Exactly solvable pieces for the mixed-spin (2, 1/2) Heisenberg model on the pendant-spin maple-leaf lattice, J = (1, 1, 1, 1)

Spins 2 (A sites) and 1/2 (B sites) sit on the infinite maple-leaf lattice with one extra site hanging from every site. Its 2D cell has twelve sites (A1 to A6, B1 to B6), and A6(0,−1) is A6 shifted by (0,−1) cells. Each cell's 21 bonds form four symmetry classes:
class 1, J₁ = 1: A1–A2, A1–A5, A2–A5, A3–A4, A3–A6, A4–A6 (making triangles)
class 2, J₂ = 1: A1–A6(0,−1), A2–A3, A4–A5(−1,0) (making dimers)
class 3, J₃ = 1: A1–A3(0,−1), A1–A4(1,0), A2–A4, A2–A6(0,−1), A3–A5, A5–A6(1,0) (making hexagons)
class 4, J₄ = 1: A1–B1, A2–B4, A3–B5, A4–B3, A5–B6, A6–B2 (to the pendant sites, making dimers)
H = Σ J Sᵢ·Sⱼ counts each bond once, with ħ = 1. Bound the ground-state energy per site, e.

Decimal bounds are rounded outwards (lower ones down, upper ones up). Gaps and percentages come from the printed numbers.

Let cₖ be the mean of ⟨S·S⟩ over class k. The classes have 1/2, 1/4, 1/2 and 1/2 bonds per site, so e = (1/2)c₁ + (1/4)c₂ + (1/2)c₃ + (1/2)c₄. An operator inequality on a small piece, averaged over its symmetry copies, constrains c₁, c₂, c₃ and c₄ in any state. Minimizing e under such constraints gives a lower bound. A piece's sites are numbered as listed, and a sum of spins shares its letter with its quantum number.

Single bonds allow −6 ≤ c₁, c₂, c₃ ≤ 4 for spins 2 and 2 and −3/2 ≤ c₄ ≤ 1 for spins 1/2 and 2, so e ≥ −33/4, with the optimum c = (−6, −6, −6, −3/2).

Stars.
(a) On the six-arm star {A1, B1, A2, A5, A3(0,−1), A4(1,0), A6(0,−1)}, K = S₂+…+S₇ and T = S₁+K give S₁·K = (1/2)T(T+1) − (1/2)K(K+1) − 3, with minimum −23 at (K, T) = (21/2, 17/2) (next −21 at (19/2, 15/2), then −19 at (17/2, 13/2)). Its bonds 1–3, 1–4 (class 1), 1–7 (class 2), 1–5, 1–6 (class 3) and 1–2 (class 4) give 2c₁ + c₂ + 2c₃ + c₄ ≥ −23, which the last optimum's −63/2 violates.
By c₄ ≥ −3/2 and (a), e = (1/4)c₄ + (1/4)(2c₁ + c₂ + 2c₃ + c₄) ≥ −3/8 − 23/4 = −49/8, now at c = (−4, −4, −19/4, −3/2).

Simplices.
(b) On the triangle {A1, A2, A6(0,−1)}, T = S₁+S₂+S₃ gives S₁·S₂ + S₁·S₃ + S₂·S₃ = (1/2)T(T+1) − 9, with minimum −9 at T = 0 (next −8 at 1, then −6 at 2). Its bonds 1–2 (class 1), 1–3 (class 2) and 2–3 (class 3) give c₁ + c₂ + c₃ ≥ −9, which the last optimum's −51/4 violates.
(c) The triangle {A1, A2, A5} has the levels of (b). Its three bonds of class 1 give 3c₁ ≥ −9, which the last optimum's −12 violates.
The new optimum also rests on a piece of an earlier kind.
(d) On the three-arm star {A1, B1, A3(0,−1), A4(1,0)}, K = S₂+S₃+S₄ and T = S₁+K give S₁·K = (1/2)T(T+1) − (1/2)K(K+1) − 3, with minimum −11 at (K, T) = (9/2, 5/2) (next −9 at (7/2, 3/2), then −15/2 at (9/2, 7/2)). Its bonds 1–3, 1–4 (class 3) and 1–2 (class 4) give 2c₃ + c₄ ≥ −11, which the last optimum's −11 just meets.
By c₄ ≥ −3/2, (d), (b) and (c), e = (3/8)c₄ + (1/8)(2c₃ + c₄) + (1/4)(c₁ + c₂ + c₃) + (1/12)(3c₁) ≥ −9/16 − 11/8 − 9/4 − 3/4 = −79/16, now at c = (−3, −5/4, −19/4, −3/2).

Complete multipartite pieces gain nothing, as c = (−3, −5/4, −19/4, −3/2) still satisfies both inequalities kept for these pieces: 2c₁ + c₂ + c₃ ≥ −20, from equal weights on the square {A1, A2, A5, A6(0,−1)} (opposite corners first); and 2c₁ + 2c₃ ≥ −20, from equal weights on the square {A1, A6(1,0), A5, A4(1,0)} (opposite corners first).

Pieces with weighted inner bonds.
(e) On the 5-site piece {A1, B1, A3(0,−1), A5, A4(1,0)}, K = S₄+S₅, L = S₂+S₃+K and T = S₁+L give 3S₁·L + 2S₄·S₅ = (3/2)T(T+1) − (3/2)L(L+1) + K(K+1) − 21, with minimum −39 at (K, L, T) = (2, 9/2, 5/2) and (3, 11/2, 7/2) (next −37 at (1, 7/2, 3/2) and (4, 13/2, 9/2)). Its bonds 1–4 (class 1), 4–5 (class 2), 1–3, 1–5 (class 3) and 1–2 (class 4), counted with their weights, give 3c₁ + 2c₂ + 6c₃ + 3c₄ ≥ −39, which the last optimum's −89/2 violates.
(f) On the bow tie {A1, A5, A4(1,0), A3(0,−1), A6(0,−1)}, K = S₂+S₃, L = S₄+S₅, M = K+L and T = S₁+M give 3S₁·M + 2S₄·S₅ + 2S₂·S₃ = (3/2)T(T+1) − (3/2)M(M+1) + L(L+1) + K(K+1) − 33, with minimum −42 at (K, L, M, T) = (2, 2, 4, 2), (2, 3, 5, 3) and (3, 3, 6, 4) (next −40), up to swapping like groups of sites. Its bonds 1–2, 4–5 (class 1), 1–5, 2–3 (class 2) and 1–3, 1–4 (class 3), counted with their weights, give 5c₁ + 5c₂ + 6c₃ ≥ −42, which the last optimum's −199/4 violates.
(g) On the 6-site piece {A1, B1, A3(0,−1), A5, A2, A4(1,0)}, K = S₅+S₆, L = S₄+K, M = S₂+S₃+L and T = S₁+M give 2S₁·M + S₄·K = T(T+1) − M(M+1) + (1/2)L(L+1) − (1/2)K(K+1) − 9, with minimum −33 at (K, L, M, T) = (4, 3, 11/2, 7/2) and (4, 4, 13/2, 9/2) (next −32 at (4, 2, 9/2, 5/2) and (4, 5, 15/2, 11/2)). Its bonds 1–4, 1–5, 4–5 (class 1), 4–6 (class 2), 1–3, 1–6 (class 3) and 1–2 (class 4), counted with their weights, give 5c₁ + c₂ + 4c₃ + 2c₄ ≥ −33, which the last optimum's −153/4 violates.
By c₄ ≥ −3/2, (e), (f) and (g), e = (41/116)c₄ + (1/116)(3c₁ + 2c₂ + 6c₃ + 3c₄) + (1/29)(5c₁ + 5c₂ + 6c₃) + (7/116)(5c₁ + c₂ + 4c₃ + 2c₄) ≥ −123/232 − 39/116 − 42/29 − 231/116 = −999/232, now at c = (−141/58, −51/58, −123/29, −3/2).

Trial states give upper bounds.
Point the spins in a plane, with A1 at 0°, A2 at 120°, A3 at 30°, A4 at 270°, A5 at 240°, A6 at 150°, B1 at 180°, B2 at 330°, B3 at 90°, B4 at 300°, B5 at 210°, B6 at 60°, and turn them by 240° and 240° per cell along the two axes. Then c₁ = 4cos 120°, c₂ = 4cos 90°, c₃ = 4cos 150° and c₄ = cos 180°, so e ≤ −3.2320.
Put A4, A5, B1, B2, B4 and B5 down and A1, A2, A3, A6, B3 and B6 up, reversing with each step along the second axis. Then 4 of 6, 1 of 3, 6 of 6 and 6 of 6 bonds are antiparallel, so c = (−4/3, 4/3, −4, −1) and e ≤ −17/6 < −2.8333.
On each antiparallel bond, with i up and j down, now apply exp(−2iθ SˣᵢSʸⱼ), and write s = sin θ, u = cos θ. These gates commute, and a partner of spin S shortens a site's mean spin by u^(2S). Summing 2S over a site's partners gives m = 17 (A1, A4, A5, A6), 13 (A2, A3) and 4 (B1, B2, B3, B4, B5, B6). With g = uᵐ⁻¹, a gated bond's ⟨S·S⟩ is multiplied by gᵢgⱼ + s(gᵢ + gⱼ), and any other's by u^(2S) for each partner that its ends don't share:
  c₁ = (4/3)u¹⁴ − (4/3)u²⁸ − (4/3)u³² − (4/3)su¹² − 4su¹⁶
  c₂ = (4/3)u¹⁰ + (4/3)u¹⁸ − (4/3)u³² − (8/3)su¹⁶
  c₃ = −(8/3)u²⁸ − (4/3)u³² − (8/3)su¹² − (16/3)su¹⁶
  c₄ = −(1/3)u¹⁵ − (2/3)u¹⁹ − su³ − (1/3)su¹² − (2/3)su¹⁶
At s = 0.08, c ≈ (−1.5538, 1.1439, −4.2512, −1.1004) and e ≤ −3.1667.

Each row keeps the pieces above it, except in the last column. Gaps run from the exact fractions above to the −3.2320 of the coplanar state, relative to its magnitude.
pieces added | inequalities kept for these pieces (the strongest for each left side) | e ≥ | gap | e ≥ from these and single bonds
single bonds | 8 | −8.2500 | 155% | −8.2500
stars | 28 | −6.1250 | 90% | −6.1250
simplices | 2 | −4.9375 | 53% | −5.2500
complete multipartite pieces | 2 | −4.9375 | 53% | −7.2500
pieces with weighted inner bonds | 441 | −4.3061 | 33% | −4.3061
The last column also rests on:
  for simplices, e = (1/4)c₃ + (1/2)c₄ + (1/4)(c₁ + c₂ + c₃) + (1/12)(3c₁) ≥ −3/2 − 3/4 − 9/4 − 3/4 = −21/4
  for complete multipartite pieces, e = (1/4)c₃ + (1/2)c₄ + (1/4)(2c₁ + c₂ + c₃) ≥ −3/2 − 3/4 − 5 = −29/4
Of the inequalities kept in all rows together, 464 aren't printed above, as no bound in the table needs them.

So −4.3061 ≤ e ≤ −3.2320. The coplanar state, with c ≈ (−2, 0, −3.4641, −1), leaves slack 0.5000 in c₄ ≥ −3/2, 9.2154 in (e), 11.2154 in (f) and 7.1436 in (g). Multiplied by 41/116, 1/116, 1/29 and 7/116, that is 16.5%, 7.4%, 36.0% and 40.1% of the gap of 1.0741. With e ≤ −3.2320, single bonds and the lettered inequalities force −3.000 ≤ c₁ ≤ 2.272; c₃ ≤ 1.036.